Stability against breakup of a biexciton with hole masses 20 and 1 and electron masses 20 and 1 in a plane

Four point charges move in a continuous plane, with H = Σ pᵢ²/2mᵢ + Σᵢ<ⱼ qᵢqⱼ/rᵢⱼ and ħ = 1. Particles 1 to 4 have charges +1, −1, +1, −1 and masses 20, 20, 1, 1. E is the bottom of the spectrum, at zero total momentum. Labels such as 12 name groups of particles. Is there a bound state, and by how much?

All bounds are rounded outwards (lower ones down, upper ones up). Percentages come from the printed numbers and, except the first trial function's, are rounded down.

By the HVZ theorem the continuum starts at the lowest breakup into two fragments. A trial energy proves binding only against lower bounds on those. A fragment with no attraction counts as 0, and a pair with attraction −g/r and ν = 1/mᵢ + 1/mⱼ has −2g²/ν. Triples are bounded below by a verified local energy (Barta) or by their pairs. Upper bounds come from Gaussians or from their own breakups. Rounded outwards:
12: g = 1, ν = 0.1, energy −20
14, 23: g = 1, ν = 1.05, energy [−1.90477, −1.90476]
34: g = 1, ν = 2, energy −1
123, 124: [−20.03360, −20.00000], not shown to be below its pair 12
134, 234: [−1.91722, −1.91058], at least 0.30% below its pair 14

The breakups, up to symmetry, are:
fragments | their charges | energy
12 + 34 | 0, 0 | −21
123 + 4 | +1, −1 | [−20.03360, −20.00000]
14 + 23 | 0, 0 | [−3.80954, −3.80952]
134 + 2 | +1, −1 | [−1.91722, −1.91058]
13 + 24 | +2, −2 | 0
The lowest is 12 + 34.

A first trial function is exp(−Σ aᵢⱼrᵢⱼ²), with a₁₂ = 160, a₁₄ = a₂₃ = 0.0096, a₃₄ = 0.39 and the rest zero. Its kinetic energy is Σaν ≈ (160 × 0.1 + 2 × 0.0096 × 1.05 + 0.39 × 2) ≈ 16.80. Each ⟨1/r⟩ is √(2π/Ω), where Ω is the pair's resistance in a network of conductances aᵢⱼ: Ω₁₂ = 0.006250, Ω₁₃ = Ω₂₄ = 52.72, Ω₁₄ = Ω₂₃ = 52.72, Ω₃₄ = 2.533. The potential energy is −31.71 + 2 × 0.3452 − 2 × 0.3452 − 1.575 ≈ −33.29. The total, about −16.49, is 21% short of −21.00000.

Sums of such Gaussians, symmetrized and with every aᵢⱼ locally optimized as a random search adds terms, under a growing cap on their widths, give in ball arithmetic the upper bounds U. Margins are relative, and rounded down.
Gaussians | U | margin below −21.00000 | seconds
1 | −16.486 | −21.5% | 0.05
3 | −20.511 | −2.33% | 0.2
8 | −20.928 | −0.343% | 0.6
20 | −20.99539 | −0.0220% | 1.2
60 | −20.99967 | −0.00158% | 2.5
200 | −20.99985 | −7.15×10⁻⁴% | 11
With one Gaussian, this search's gain over the function above is lost in the rounding.

The best U stays 1.5×10⁻⁴ above the fragments' upper bound, with ⟨r₁₃⟩ = 42 in the last trial state. So no binding is found, though these bounds don't exclude it. A separate splitting of H into triples gives E ≥ −21.078, so the binding energy is at most 0.0780.